Bounds on ground-state properties from bounds on energies

Example 1: BeAs at 1.95 Å (doublet), in 6-31G

BeAs, with its nuclei 1.95 Å apart along z. Its nuclei are fixed at these points, in Å:
Be 0 0 −1.739
As 0 0 0.211
We keep 7 electrons in 21 localized ROHF/6-31G orbitals of the doublet, and freeze 30 core electrons. Filled in Hartree–Fock: 1 = σ(Be–As), 2 = πx(Be–As), 3 = s(As). Half filled: 4 = πy(Be–As). Empty: 5 = sp(Be), 6 = πx*(Be–As), 7 = πy*(Be–As), 8 = σ*(Be–As). Outer (empty, and beyond the valence shells): 9–12 = s, px, py, pz on Be; 13–21 = s, px, py, pz, dxy, dyz, dz², dxz, dx²−y² on As.

H is the Hamiltonian in these orbitals, defined by its integrals rounded to doubles, and E₀ is its lowest doublet energy, in this finite basis and not the continuum. Energies are in millihartree, measured from the Hartree–Fock energy, rounded to −2248.38904 hartree. Hartree–Fock means the solution that our iterations reach, which need not be the lowest. Bounds are proved, rounding errors included, and other numbers are only computed. The bounds are rounded outwards, and the windows between them come from the printed numbers. A solve can stop short of its optimum, usually by under 0.1 millihartree, so two solves of the same program can differ slightly.

A lower bound L comes from a semidefinite program that writes H − L as a sum of squares, plus terms that vanish at this electron number and spin. The P, Q and G conditions supply the squares O†O in which O is a sum of terms a_p a_q (P), of terms a†_p a†_q (Q), or of terms a†_p a_q and a constant (G). The T2′ condition supplies (C + u)†(C + u) + (C + v)(C + v)†, whose three-body parts cancel. Here C is a sum of cubic terms a†_p a_q a_r, and u and v are sums of single annihilators. We take the state with S_z = S, and use the terms of T2′ that change S_z by ½. The dual program minimizes the energy over one- and two-electron density matrices that give the vanishing terms a zero mean and no allowed square a negative one. No real state need have these relaxed density matrices.

An upper bound comes from a trial state, for which we try two or more choices of orbitals and starting point, suggested by a rough solve with T2′, and keep the most promising. Apart from the bound, we compute the state's second-order perturbation correction, from a random sample of its terms if there are too many to sum. After the rough solve, each solve starts near the trial state's density matrices or from an earlier solution, so a relaxed value that hardly affects the lower bound can stay too close to the trial state's.

A selected-CI trial state of about 400,000 determinants in natural orbitals gives E₀ ≤ −94.13, and second-order perturbation theory would lower its energy by less than 0.01. P, Q and G give E₀ ≥ −119.53, so the window between the bounds is 25.40 wide. Adding T2′ gives E₀ ≥ −96.24, a window of 2.11.

To bound the mean of an observable A, let E(λ) be the lowest doublet energy of H + λ(A − m), where m is the trial state's mean, rounded. Every lowest doublet of H has E(λ) ≤ E₀ + λ(⟨A⟩ − m), and E₀ ≤ U = −94.13. So a lower bound L on E(λ) gives ⟨A⟩ ≥ m − (U − L)/λ if λ > 0, and ⟨A⟩ ≤ m + (U − L)/|λ| if λ < 0.

If the window is W at λ = 0 and L falls by χλ²/2, the best |λ| is √(2W/χ), which bounds ⟨A⟩ to within √(2Wχ). We estimate χ as 2σ²/Δ, where σ² is the squared norm of (A − m)ψ and Δ is its mean excitation energy, both within the determinants of the trial state ψ. Each solve also gives the relaxed mean of A, and so that of H itself, which is L − λ(relaxed mean of A − m). At the best λ this equals U. So we raise |λ| if it lies below U, and lower |λ| if it lies above. For each sign we stop when it is near U, when the relaxed mean of A is nearly at the end of its range, or after four tries.

Observable 1 is the probability n↑n↓ that σ(Be–As) holds two electrons. Its mean is 1.000 in Hartree–Fock and m = 0.929 in the trial state. The relaxed density matrices give 0.913 with P, Q and G, and 0.922 with T2′. Here σ² = 0.066 and Δ = 710, so χ ≈ 1.9×10⁻⁴.

With P, Q and G, W ≈ 25, so we start at |λ| = 510 and expect ±0.097.
λ | relaxed mean of A | E(λ) ≥ | ⟨A⟩ | relaxed mean of H − U
510 | 0.059 | −421.65 | ≥ m − 327.52/510 ≥ 0.286 | 116
200 | 0.248 | −169.82 | ≥ m − 75.69/200 ≥ 0.550 | 61
100 | 0.779 | −125.74 | ≥ m − 31.61/100 ≥ 0.612 | −17
140 | 0.536 | −135.90 | ≥ m − 41.77/140 ≥ 0.630 | 13
−510 | 0.978 | −135.51 | ≤ m + 41.38/510 ≤ 1.011 | −16
−890 | 0.986 | −155.89 | ≤ m + 61.76/890 ≤ 0.999 | −11
−1200 | 0.989 | −174.05 | ≤ m + 79.92/1200 ≤ 0.996 | −8
−1500 | 0.991 | −192.41 | ≤ m + 98.28/1500 ≤ 0.995 | −5
So 0.630 ≤ ⟨A⟩ ≤ 0.995.

With T2′, W ≈ 2.1, so we start at |λ| = 150 and expect ±0.028.
λ | relaxed mean of A | E(λ) ≥ | ⟨A⟩ | relaxed mean of H − U
150 | 0.473 | −112.44 | ≥ m − 18.31/150 ≥ 0.806 | 50.1
26 | 0.909 | −96.54 | ≥ m − 2.41/26 ≥ 0.836 | −1.9
54 | 0.888 | −97.36 | ≥ m − 3.23/54 ≥ 0.869 | −1.0
66 | 0.876 | −97.93 | ≥ m − 3.80/66 ≥ 0.871 | −0.3
−150 | 0.957 | −98.35 | ≤ m + 4.22/150 ≤ 0.958 | 0.0
So 0.871 ≤ ⟨A⟩ ≤ 0.958.

Observable 2 is the occupation of σ(Be–As). Its mean is 2.000 in Hartree–Fock and m = 1.912 in the trial state. The relaxed density matrices give 1.886 with P, Q and G, and 1.905 with T2′. Here σ² = 0.11 and Δ = 750, so χ ≈ 2.9×10⁻⁴.

With P, Q and G, W ≈ 25, so we start at |λ| = 420 and expect ±0.12.
λ | relaxed mean of A | E(λ) ≥ | ⟨A⟩ | relaxed mean of H − U
420 | 0.286 | −493.67 | ≥ m − 399.54/420 ≥ 0.960 | 283
110 | 1.668 | −130.72 | ≥ m − 36.59/110 ≥ 1.579 | −10
140 | 1.492 | −140.49 | ≥ m − 46.36/140 ≥ 1.580 | 12
120 | 1.617 | −133.44 | ≥ m − 39.31/120 ≥ 1.584 | −4
−420 | 1.969 | −132.99 | ≤ m + 38.86/420 ≤ 2.005 | −15
−680 | 1.979 | −149.34 | ≤ m + 55.21/680 ≤ 1.994 | −10
−870 | 1.984 | −162.58 | ≤ m + 68.45/870 ≤ 1.991 | −6
−1000 | 1.986 | −172.03 | ≤ m + 77.90/1000 ≤ 1.990 | −4
So 1.584 ≤ ⟨A⟩ ≤ 1.990.

With T2′, W ≈ 2.1, so we start at |λ| = 120 and expect ±0.035.
λ | relaxed mean of A | E(λ) ≥ | ⟨A⟩ | relaxed mean of H − U
120 | 1.637 | −107.22 | ≥ m − 13.09/120 ≥ 1.802 | 19.9
33 | 1.879 | −96.83 | ≥ m − 2.70/33 ≥ 1.830 | −1.6
54 | 1.852 | −97.79 | ≥ m − 3.66/54 ≥ 1.844 | −0.4
−120 | 1.947 | −98.37 | ≤ m + 4.24/120 ≤ 1.948 | 0.0
So 1.844 ≤ ⟨A⟩ ≤ 1.948.

Observable 3 is the product S·S′ of the spins in the orbitals (πx(Be–As) ± πx*(Be–As))/√2, which lie mostly at the bond's two ends. Its mean is −0.375 in Hartree–Fock and m = −0.432 in the trial state. The relaxed density matrices give −0.210 with P, Q and G, and −0.207 with T2′. Here σ² = 0.14 and Δ = 500, so χ ≈ 5.6×10⁻⁴.

With P, Q and G, W ≈ 25, so we start at |λ| = 300 and expect ±0.17.
λ | relaxed mean of A | E(λ) ≥ | ⟨A⟩ | relaxed mean of H − U
300 | −0.622 | −149.86 | ≥ m − 55.73/300 ≥ −0.618 | 1
−300 | 0.010 | −247.17 | ≤ m + 153.04/300 ≤ 0.079 | −20
−730 | 0.227 | −473.01 | ≤ m + 378.88/730 ≤ 0.088 | 102
−470 | 0.031 | −323.53 | ≤ m + 229.40/470 ≤ 0.057 | −12
−530 | 0.072 | −352.30 | ≤ m + 258.17/530 ≤ 0.056 | 9
So −0.618 ≤ ⟨A⟩ ≤ 0.056.

With T2′, W ≈ 2.1, so we start at |λ| = 87 and expect ±0.048.
λ | relaxed mean of A | E(λ) ≥ | ⟨A⟩ | relaxed mean of H − U
87 | −0.491 | −97.92 | ≥ m − 3.79/87 ≥ −0.476 | 1.3
66 | −0.478 | −96.81 | ≥ m − 2.68/66 ≥ −0.473 | 0.4
−87 | 0.000 | −132.81 | ≤ m + 38.68/87 ≤ 0.013 | −1.1
−130 | 0.000 | −151.40 | ≤ m + 57.27/130 ≤ 0.009 | −1.1
−190 | 0.001 | −177.34 | ≤ m + 83.21/190 ≤ 0.006 | −0.9
−270 | 0.0008 | −211.96 | ≤ m + 117.83/270 ≤ 0.005 | −1.0
So −0.473 ≤ ⟨A⟩ ≤ 0.005.

Observable 4 is the net charge of Be, from intrinsic atomic orbitals (built on a minimal ANO-RCC basis, with the valence p shell on Be), with any outer orbital counted on its own atom. Its mean is 0.149 in Hartree–Fock and m = −0.020 in the trial state. The relaxed density matrices give −0.075 with P, Q and G, and −0.031 with T2′. Here σ² = 0.71 and Δ = 560, so χ ≈ 0.0025.

With P, Q and G, W ≈ 25, so we start at |λ| = 140 and expect ±0.35.
λ | relaxed mean of A | E(λ) ≥ | ⟨A⟩ | relaxed mean of H − U
140 | −0.593 | −163.56 | ≥ m − 69.43/140 ≥ −0.516 | 11
110 | −0.482 | −148.02 | ≥ m − 53.89/110 ≥ −0.510 | −3
−140 | 0.451 | −148.74 | ≤ m + 54.61/140 ≤ 0.371 | 11
−110 | 0.339 | −136.27 | ≤ m + 42.14/110 ≤ 0.364 | −3
So −0.510 ≤ ⟨A⟩ ≤ 0.364.

With T2′, W ≈ 2.1, so we start at |λ| = 41 and expect ±0.10.
λ | relaxed mean of A | E(λ) ≥ | ⟨A⟩ | relaxed mean of H − U
41 | −0.185 | −99.85 | ≥ m − 5.72/41 ≥ −0.160 | 1.0
33 | −0.156 | −98.65 | ≥ m − 4.52/33 ≥ −0.157 | 0.0
−41 | 0.123 | −98.95 | ≤ m + 4.82/41 ≤ 0.098 | 1.0
−33 | 0.094 | −97.93 | ≤ m + 3.80/33 ≤ 0.096 | 0.0
So −0.157 ≤ ⟨A⟩ ≤ 0.096.

Observable 5 is the dipole moment along z, in atomic units, with the nuclei and any core included. Its mean is −1.941 in Hartree–Fock and m = −0.952 in the trial state. The relaxed density matrices give −0.636 with P, Q and G, and −0.895 with T2′. Here σ² = 12 and Δ = 330, so χ ≈ 0.073.

With P, Q and G, W ≈ 25, so we start at |λ| = 26 and expect ±1.9.
λ | relaxed mean of A | E(λ) ≥ | ⟨A⟩ | relaxed mean of H − U
26 | −3.163 | −145.14 | ≥ m − 51.01/26 ≥ −2.914 | 6
23 | −2.909 | −138.91 | ≥ m − 44.78/23 ≥ −2.899 | 0
−26 | 1.873 | −161.14 | ≤ m + 67.01/26 ≤ 1.626 | 6
−23 | 1.610 | −153.08 | ≤ m + 58.95/23 ≤ 1.612 | 0
So −2.899 ≤ ⟨A⟩ ≤ 1.612.

With T2′, W ≈ 2.1, so we start at |λ| = 7.6 and expect ±0.55.
λ | relaxed mean of A | E(λ) ≥ | ⟨A⟩ | relaxed mean of H − U
7.6 | −1.638 | −98.64 | ≥ m − 4.51/7.6 ≥ −1.546 | 0.7
6.5 | −1.539 | −97.94 | ≥ m − 3.81/6.5 ≥ −1.539 | 0.0
−7.6 | −0.136 | −99.55 | ≤ m + 5.42/7.6 ≤ −0.238 | 0.8
−6.4 | −0.246 | −98.63 | ≤ m + 4.50/6.4 ≤ −0.248 | 0.0
So −1.539 ≤ ⟨A⟩ ≤ −0.248.

Example 2: BeN at 2.10 Å (doublet), in 6-31G

The definitions and methods carry over from above, with every symbol now referring to this example.

BeN, with its nuclei 2.10 Å apart along z. Its nuclei are fixed at these points, in Å:
Be 0 0 −1.336
N 0 0 0.764
We keep 7 electrons in 16 localized ROHF/6-31G orbitals of the doublet, and freeze 4 core electrons. Filled in Hartree–Fock: 1 = σ(Be–N), 2 = s(N), 3 = px(N). Half filled: 4 = py(N). Empty: 5 = px(Be), 6 = py(Be), 7 = pz(Be), 8 = σ*(Be–N). Outer (empty, and beyond the valence shells): 9–12 = s, px, py, pz on Be; 13–16 = s, px, py, pz on N.

Energies are in millihartree, measured from the Hartree–Fock energy, rounded to −68.82862 hartree.

A selected-CI trial state of about 150,000 determinants in natural orbitals gives E₀ ≤ −182.02, and second-order perturbation theory would lower its energy by less than 0.01. P, Q and G give E₀ ≥ −216.02, so the window between the bounds is 34.00 wide. Adding T2′ gives E₀ ≥ −184.45, a window of 2.43.

Every lowest doublet of H has E(λ) ≤ E₀ + λ(⟨A⟩ − m), and E₀ ≤ U = −182.02.

Observable 1 is the dipole moment along z, in atomic units, with the nuclei and any core included. Its mean is −1.277 in Hartree–Fock and m = −0.899 in the trial state. The relaxed density matrices give −0.674 with P, Q and G, and −0.857 with T2′. Here σ² = 5.5 and Δ = 400, so χ ≈ 0.028.

With P, Q and G, W ≈ 34, so we start at |λ| = 49 and expect ±1.4.
λ | relaxed mean of A | E(λ) ≥ | ⟨A⟩ | relaxed mean of H − U
49 | −3.610 | −269.81 | ≥ m − 87.79/49 ≥ −2.691 | 45
31 | −2.312 | −232.61 | ≥ m − 50.59/31 ≥ −2.531 | −7
−49 | 2.056 | −292.42 | ≤ m + 110.40/49 ≤ 1.355 | 34
−33 | 1.142 | −252.45 | ≤ m + 70.43/33 ≤ 1.236 | −3
So −2.531 ≤ ⟨A⟩ ≤ 1.236.

With T2′, W ≈ 2.4, so we start at |λ| = 13 and expect ±0.37.
λ | relaxed mean of A | E(λ) ≥ | ⟨A⟩ | relaxed mean of H − U
13 | −1.324 | −186.94 | ≥ m − 4.92/13 ≥ −1.278 | 0.6
11 | −1.258 | −186.15 | ≥ m − 4.13/11 ≥ −1.275 | −0.2
−13 | −0.328 | −188.23 | ≤ m + 6.21/13 ≤ −0.421 | 1.2
−10 | −0.462 | −186.72 | ≤ m + 4.70/10 ≤ −0.429 | −0.3
So −1.275 ≤ ⟨A⟩ ≤ −0.429.

Observable 2 is the bond order, half the occupation of σ(Be–N) minus half that of σ*(Be–N). Its mean is 1.000 in Hartree–Fock and m = 0.384 in the trial state. The relaxed density matrices give 0.449 with P, Q and G, and 0.390 with T2′. Here σ² = 0.23 and Δ = 470, so χ ≈ 9.8×10⁻⁴.

With P, Q and G, W ≈ 34, so we start at |λ| = 260 and expect ±0.26.
λ | relaxed mean of A | E(λ) ≥ | ⟨A⟩ | relaxed mean of H − U
260 | −0.364 | −295.44 | ≥ m − 113.42/260 ≥ −0.053 | 81
130 | 0.089 | −230.74 | ≥ m − 48.72/130 ≥ 0.009 | −10
150 | 0.033 | −237.25 | ≥ m − 55.23/150 ≥ 0.015 | −3
−260 | 0.881 | −308.22 | ≤ m + 126.20/260 ≤ 0.870 | 3
So 0.015 ≤ ⟨A⟩ ≤ 0.870.

With T2′, W ≈ 2.4, so we start at |λ| = 70 and expect ±0.069.
λ | relaxed mean of A | E(λ) ≥ | ⟨A⟩ | relaxed mean of H − U
70 | 0.245 | −188.90 | ≥ m − 6.88/70 ≥ 0.285 | 2.8
45 | 0.301 | −186.13 | ≥ m − 4.11/45 ≥ 0.292 | −0.4
−70 | 0.685 | −191.72 | ≤ m + 9.70/70 ≤ 0.523 | 11.4
−27 | 0.441 | −185.20 | ≤ m + 3.18/27 ≤ 0.502 | −1.6
−39 | 0.477 | −186.08 | ≤ m + 4.06/39 ≤ 0.489 | −0.4
So 0.292 ≤ ⟨A⟩ ≤ 0.489.

Observable 3 is the number of electrons in the orbitals that Hartree–Fock leaves empty. Its mean is 0.000 in Hartree–Fock and m = 1.465 in the trial state. The relaxed density matrices give 1.289 with P, Q and G, and 1.451 with T2′. Here σ² = 0.35 and Δ = 770, so χ ≈ 9.1×10⁻⁴.

With P, Q and G, W ≈ 34, so we start at |λ| = 270 and expect ±0.25.
λ | relaxed mean of A | E(λ) ≥ | ⟨A⟩ | relaxed mean of H − U
270 | 0.145 | −504.61 | ≥ m − 322.59/270 ≥ 0.270 | 34
180 | 0.217 | −388.66 | ≥ m − 206.64/180 ≥ 0.317 | 18
140 | 0.273 | −339.80 | ≥ m − 157.78/140 ≥ 0.338 | 9
120 | 0.312 | −316.33 | ≥ m − 134.31/120 ≥ 0.345 | 4
−270 | 3.543 | −438.51 | ≤ m + 256.49/270 ≤ 2.415 | 305
−76 | 1.761 | −223.12 | ≤ m + 41.10/76 ≤ 2.006 | −19
−110 | 1.942 | −236.19 | ≤ m + 54.17/110 ≤ 1.958 | −2
So 0.345 ≤ ⟨A⟩ ≤ 1.958.

With T2′, W ≈ 2.4, so we start at |λ| = 73 and expect ±0.066.
λ | relaxed mean of A | E(λ) ≥ | ⟨A⟩ | relaxed mean of H − U
73 | 0.364 | −235.51 | ≥ m − 53.49/73 ≥ 0.732 | 26.9
18 | 1.213 | −185.86 | ≥ m − 3.84/18 ≥ 1.251 | 0.7
16 | 1.309 | −185.44 | ≥ m − 3.42/16 ≥ 1.251 | −0.9
17 | 1.248 | −185.62 | ≥ m − 3.60/17 ≥ 1.253 | 0.1
−73 | 1.690 | −192.08 | ≤ m + 10.06/73 ≤ 1.603 | 6.4
−36 | 1.567 | −186.10 | ≤ m + 4.08/36 ≤ 1.579 | −0.4
So 1.253 ≤ ⟨A⟩ ≤ 1.579.

Observable 4 is the net charge of N, from intrinsic atomic orbitals (built on a minimal ANO-RCC basis, with the valence p shell on Be), with any outer orbital counted on its own atom. Its mean is −0.219 in Hartree–Fock and m = −0.222 in the trial state. The relaxed density matrices give −0.137 with P, Q and G, and −0.208 with T2′. Here σ² = 0.38 and Δ = 550, so χ ≈ 0.0014.

With P, Q and G, W ≈ 34, so we start at |λ| = 220 and expect ±0.31.
λ | relaxed mean of A | E(λ) ≥ | ⟨A⟩ | relaxed mean of H − U
220 | −0.571 | −247.85 | ≥ m − 65.83/220 ≥ −0.522 | 11
190 | −0.521 | −238.16 | ≥ m − 56.14/190 ≥ −0.518 | 1
−220 | 0.388 | −294.07 | ≤ m + 112.05/220 ≤ 0.288 | 22
−170 | 0.277 | −266.31 | ≤ m + 84.29/170 ≤ 0.274 | 1
So −0.518 ≤ ⟨A⟩ ≤ 0.274.

With T2′, W ≈ 2.4, so we start at |λ| = 59 and expect ±0.082.
λ | relaxed mean of A | E(λ) ≥ | ⟨A⟩ | relaxed mean of H − U
59 | −0.323 | −187.04 | ≥ m − 5.02/59 ≥ −0.308 | 0.9
49 | −0.304 | −186.12 | ≥ m − 4.10/49 ≥ −0.306 | −0.1
−59 | −0.080 | −188.82 | ≤ m + 6.80/59 ≤ −0.106 | 1.6
−44 | −0.115 | −186.96 | ≤ m + 4.94/44 ≤ −0.109 | −0.2
So −0.306 ≤ ⟨A⟩ ≤ −0.109.

Observable 5 is the product S·S′ of the spins in the orbitals (σ(Be–N) ± σ*(Be–N))/√2, which lie mostly at the bond's two ends. Its mean is −0.375 in Hartree–Fock and m = −0.080 in the trial state. The relaxed density matrices give −0.191 with P, Q and G, and −0.088 with T2′. Here σ² = 0.077 and Δ = 610, so χ ≈ 2.5×10⁻⁴.

With P, Q and G, W ≈ 34, so we start at |λ| = 520 and expect ±0.13.
λ | relaxed mean of A | E(λ) ≥ | ⟨A⟩ | relaxed mean of H − U
520 | −0.653 | −454.57 | ≥ m − 272.55/520 ≥ −0.605 | 25
380 | −0.621 | −376.45 | ≥ m − 194.43/380 ≥ −0.592 | 11
330 | −0.605 | −349.79 | ≥ m − 167.77/330 ≥ −0.589 | 5
−520 | 0.170 | −281.67 | ≤ m + 99.65/520 ≤ 0.112 | 30
−370 | 0.117 | −247.65 | ≤ m + 65.63/370 ≤ 0.098 | 7
So −0.589 ≤ ⟨A⟩ ≤ 0.098.

With T2′, W ≈ 2.4, so we start at |λ| = 140 and expect ±0.035.
λ | relaxed mean of A | E(λ) ≥ | ⟨A⟩ | relaxed mean of H − U
140 | −0.446 | −214.12 | ≥ m − 32.10/140 ≥ −0.310 | 19.1
42 | −0.167 | −185.78 | ≥ m − 3.76/42 ≥ −0.170 | −0.1
−140 | −0.034 | −187.60 | ≤ m + 5.58/140 ≤ −0.040 | 0.9
−120 | −0.040 | −186.75 | ≤ m + 4.73/120 ≤ −0.040 | 0.1
So −0.170 ≤ ⟨A⟩ ≤ −0.040.

Example 3: GeCl at 2.75 Å (doublet), in 6-31G

The definitions and methods carry over from above, with every symbol now referring to this example.

GeCl, with its nuclei 2.75 Å apart along z. Its nuclei are fixed at these points, in Å:
Ge 0 0 −0.954
Cl 0 0 1.796
We keep 11 electrons in 21 localized ROHF/6-31G orbitals of the doublet, and freeze 38 core electrons. Filled in Hartree–Fock: 1 = s(Ge), 2 = σ(Ge–Cl), 3 = s(Cl), 4 = px(Cl), 5 = py(Cl). Half filled: 6 = px(Ge). Empty: 7 = py(Ge), 8 = σ*(Ge–Cl). Outer (empty, and beyond the valence shells): 9–17 = s, px, py, pz, dxy, dyz, dz², dxz, dx²−y² on Ge; 18–21 = s, px, py, pz on Cl.

Energies are in millihartree, measured from the Hartree–Fock energy, rounded to −2534.48654 hartree.

A selected-CI trial state of about 500,000 determinants in localized orbitals gives E₀ ≤ −91.83, and second-order perturbation theory would lower its energy by 0.01. P, Q and G give E₀ ≥ −115.31, so the window between the bounds is 23.48 wide. Adding T2′ gives E₀ ≥ −93.31, a window of 1.48.

Every lowest doublet of H has E(λ) ≤ E₀ + λ(⟨A⟩ − m), and E₀ ≤ U = −91.83.

Observable 1 is the probability n↑n↓ that σ*(Ge–Cl) holds two electrons. Its mean is 0.000 in Hartree–Fock and m = 0.021 in the trial state. The relaxed density matrices give 0.029 with P, Q and G, and 0.021 with T2′. Here σ² = 0.021 and Δ = 690, so χ ≈ 6.1×10⁻⁵.

With P, Q and G, W ≈ 23, so we start at |λ| = 870 and expect ±0.053.
λ | relaxed mean of A | E(λ) ≥ | ⟨A⟩ | relaxed mean of H − U
870 | 0.003 | −125.92 | ≥ m − 34.09/870 ≥ −0.019 | −18
2000 | 0.001 | −147.83 | ≥ m − 56.00/2000 ≥ −0.007 | −16
−870 | 0.989 | −724.80 | ≤ m + 632.97/870 ≤ 0.749 | 209
−240 | 0.527 | −135.41 | ≤ m + 43.58/240 ≤ 0.203 | 78
−110 | 0.061 | −117.72 | ≤ m + 25.89/110 ≤ 0.257 | −21
−180 | 0.119 | −122.16 | ≤ m + 30.33/180 ≤ 0.190 | −13
So −0.007 ≤ ⟨A⟩ ≤ 0.190. The lower end is no news, as A ≥ 0 in any state.

With T2′, W ≈ 1.5, so we start at |λ| = 220 and expect ±0.014.
λ | relaxed mean of A | E(λ) ≥ | ⟨A⟩ | relaxed mean of H − U
220 | 0.0105 | −94.58 | ≥ m − 2.75/220 ≥ 0.008 | −0.4
270 | 0.0093 | −95.13 | ≥ m − 3.30/270 ≥ 0.008 | −0.1
−220 | 0.1528 | −97.83 | ≤ m + 6.00/220 ≤ 0.049 | 23.0
−47 | 0.026 | −93.31 | ≤ m + 1.48/47 ≤ 0.053 | −1.2
−89 | 0.031 | −93.62 | ≤ m + 1.79/89 ≤ 0.042 | −0.9
−110 | 0.035 | −93.87 | ≤ m + 2.04/110 ≤ 0.040 | −0.5
So 0.008 ≤ ⟨A⟩ ≤ 0.040.

Observable 2 is the number of electrons in the orbitals that Hartree–Fock leaves empty. Its mean is 0.000 in Hartree–Fock and m = 0.177 in the trial state. The relaxed density matrices give 0.716 with P, Q and G, and 0.686 with T2′. Here σ² = 0.32 and Δ = 1100, so χ ≈ 5.8×10⁻⁴.

With P, Q and G, W ≈ 23, so we start at |λ| = 280 and expect ±0.16.
λ | relaxed mean of A | E(λ) ≥ | ⟨A⟩ | relaxed mean of H − U
280 | 0.080 | −124.01 | ≥ m − 32.18/280 ≥ 0.062 | −5
−280 | 3.240 | −617.49 | ≤ m + 525.66/280 ≤ 2.055 | 332
−62 | 1.267 | −176.73 | ≤ m + 84.90/62 ≤ 1.547 | −17
−100 | 1.412 | −220.56 | ≤ m + 128.73/100 ≤ 1.465 | −5
−120 | 1.560 | −246.62 | ≤ m + 154.79/120 ≤ 1.467 | 11
So 0.062 ≤ ⟨A⟩ ≤ 1.465.

With T2′, W ≈ 1.5, so we start at |λ| = 72 and expect ±0.042.
λ | relaxed mean of A | E(λ) ≥ | ⟨A⟩ | relaxed mean of H − U
72 | 0.126 | −94.50 | ≥ m − 2.67/72 ≥ 0.139 | 1.0
54 | 0.136 | −93.68 | ≥ m − 1.85/54 ≥ 0.142 | 0.4
−72 | 1.222 | −164.02 | ≤ m + 72.19/72 ≤ 1.180 | 3.0
−39 | 1.168 | −130.52 | ≤ m + 38.69/39 ≤ 1.170 | 0.0
So 0.142 ≤ ⟨A⟩ ≤ 1.170.

Observable 3 is the ionic weight, the sum of n↑n↓ over the orbitals (σ(Ge–Cl) ± σ*(Ge–Cl))/√2, which lie mostly at the bond's two ends. Its mean is 0.500 in Hartree–Fock and m = 0.414 in the trial state. The relaxed density matrices give 0.405 with P, Q and G, and 0.418 with T2′. Here σ² = 0.25 and Δ = 830, so χ ≈ 6.0×10⁻⁴.

With P, Q and G, W ≈ 23, so we start at |λ| = 280 and expect ±0.17.
λ | relaxed mean of A | E(λ) ≥ | ⟨A⟩ | relaxed mean of H − U
280 | 0.178 | −153.85 | ≥ m − 62.02/280 ≥ 0.192 | 4
−280 | 1.945 | −324.67 | ≤ m + 232.84/280 ≤ 1.246 | 196
−81 | 0.574 | −121.07 | ≤ m + 29.24/81 ≤ 0.775 | −16
−120 | 0.798 | −130.89 | ≤ m + 39.06/120 ≤ 0.740 | 7
−110 | 0.717 | −127.46 | ≤ m + 35.63/110 ≤ 0.738 | −2
So 0.192 ≤ ⟨A⟩ ≤ 0.738.

With T2′, W ≈ 1.5, so we start at |λ| = 71 and expect ±0.042.
λ | relaxed mean of A | E(λ) ≥ | ⟨A⟩ | relaxed mean of H − U
71 | 0.359 | −95.11 | ≥ m − 3.28/71 ≥ 0.367 | 0.6
59 | 0.368 | −94.51 | ≥ m − 2.68/59 ≥ 0.368 | 0.0
−71 | 0.489 | −95.89 | ≤ m + 4.06/71 ≤ 0.472 | 1.3
−51 | 0.467 | −94.62 | ≤ m + 2.79/51 ≤ 0.469 | −0.1
So 0.368 ≤ ⟨A⟩ ≤ 0.469.

Observable 4 is the net charge of Ge, from intrinsic atomic orbitals (built on a minimal ANO-RCC basis), with any outer orbital counted on its own atom. Its mean is 0.551 in Hartree–Fock and m = 0.418 in the trial state. The relaxed density matrices give 0.372 with P, Q and G, and 0.409 with T2′. Here σ² = 0.33 and Δ = 320, so χ ≈ 0.0021.

With P, Q and G, W ≈ 23, so we start at |λ| = 150 and expect ±0.31.
λ | relaxed mean of A | E(λ) ≥ | ⟨A⟩ | relaxed mean of H − U
150 | −0.087 | −155.26 | ≥ m − 63.43/150 ≥ −0.005 | 12
120 | 0.012 | −141.61 | ≥ m − 49.78/120 ≥ 0.003 | −1
−150 | 0.693 | −134.63 | ≤ m + 42.80/150 ≤ 0.704 | −2
So 0.003 ≤ ⟨A⟩ ≤ 0.704.

With T2′, W ≈ 1.5, so we start at |λ| = 38 and expect ±0.079.
λ | relaxed mean of A | E(λ) ≥ | ⟨A⟩ | relaxed mean of H − U
38 | 0.300 | −95.59 | ≥ m − 3.76/38 ≥ 0.319 | 0.7
31 | 0.321 | −94.84 | ≥ m − 3.01/31 ≥ 0.320 | 0.0
−38 | 0.511 | −94.87 | ≤ m + 3.04/38 ≤ 0.498 | 0.5
−33 | 0.498 | −94.42 | ≤ m + 2.59/33 ≤ 0.497 | 0.0
So 0.320 ≤ ⟨A⟩ ≤ 0.497.

Observable 5 is the number of electrons in the outer orbitals. Its mean is 0.000 in Hartree–Fock and m = 0.058 in the trial state. The relaxed density matrices give 0.086 with P, Q and G, and 0.062 with T2′. Here σ² = 0.097 and Δ = 1800, so χ ≈ 1.1×10⁻⁴.

With P, Q and G, W ≈ 23, so we start at |λ| = 650 and expect ±0.071.
λ | relaxed mean of A | E(λ) ≥ | ⟨A⟩ | relaxed mean of H − U
650 | 0.029 | −121.39 | ≥ m − 29.56/650 ≥ 0.012 | −11
890 | 0.022 | −129.28 | ≥ m − 37.45/890 ≥ 0.015 | −5
1000 | 0.020 | −133.34 | ≥ m − 41.51/1000 ≥ 0.016 | −4
−650 | 5.129 | −1145.61 | ≤ m + 1053.78/650 ≤ 1.680 | 2242
−65 | 0.104 | −117.67 | ≤ m + 25.84/65 ≤ 0.456 | −23
−180 | 0.168 | −126.00 | ≤ m + 34.17/180 ≤ 0.248 | −14
−230 | 0.252 | −133.09 | ≤ m + 41.26/230 ≤ 0.238 | 3
So 0.016 ≤ ⟨A⟩ ≤ 0.238.

With T2′, W ≈ 1.5, so we start at |λ| = 170 and expect ±0.018.
λ | relaxed mean of A | E(λ) ≥ | ⟨A⟩ | relaxed mean of H − U
170 | 0.0433 | −94.33 | ≥ m − 2.50/170 ≥ 0.043 | 0.0
−170 | 0.1039 | −96.77 | ≤ m + 4.94/170 ≤ 0.088 | 2.9
−95 | 0.079 | −94.33 | ≤ m + 2.50/95 ≤ 0.085 | −0.5
−110 | 0.083 | −94.68 | ≤ m + 2.85/110 ≤ 0.084 | −0.1
So 0.043 ≤ ⟨A⟩ ≤ 0.084.

Observable 6 is the occupation of σ*(Ge–Cl). Its mean is 0.000 in Hartree–Fock and m = 0.070 in the trial state. The relaxed density matrices give 0.095 with P, Q and G, and 0.073 with T2′. Here σ² = 0.11 and Δ = 680, so χ ≈ 3.2×10⁻⁴.

With P, Q and G, W ≈ 23, so we start at |λ| = 380 and expect ±0.12.
λ | relaxed mean of A | E(λ) ≥ | ⟨A⟩ | relaxed mean of H − U
380 | 0.023 | −125.69 | ≥ m − 33.86/380 ≥ −0.020 | −16
700 | 0.014 | −142.50 | ≥ m − 50.67/700 ≥ −0.003 | −11
980 | 0.010 | −158.90 | ≥ m − 67.07/980 ≥ 0.001 | −8
1200 | 0.008 | −172.40 | ≥ m − 80.57/1200 ≥ 0.002 | −6
−380 | 1.970 | −611.65 | ≤ m + 519.82/380 ≤ 1.438 | 202
−110 | 1.032 | −158.75 | ≤ m + 66.92/110 ≤ 0.679 | 39
−64 | 0.466 | −122.02 | ≤ m + 30.19/64 ≤ 0.542 | −5
So 0.002 ≤ ⟨A⟩ ≤ 0.542.

With T2′, W ≈ 1.5, so we start at |λ| = 97 and expect ±0.031.
λ | relaxed mean of A | E(λ) ≥ | ⟨A⟩ | relaxed mean of H − U
97 | 0.044 | −94.56 | ≥ m − 2.73/97 ≥ 0.041 | −0.2
−97 | 1.033 | −122.86 | ≤ m + 31.03/97 ≤ 0.390 | 62.4
−12 | 0.080 | −93.28 | ≤ m + 1.45/12 ≤ 0.191 | −1.3
−27 | 0.090 | −93.50 | ≤ m + 1.67/27 ≤ 0.132 | −1.1
−39 | 0.102 | −93.80 | ≤ m + 1.97/39 ≤ 0.121 | −0.7
So 0.041 ≤ ⟨A⟩ ≤ 0.121.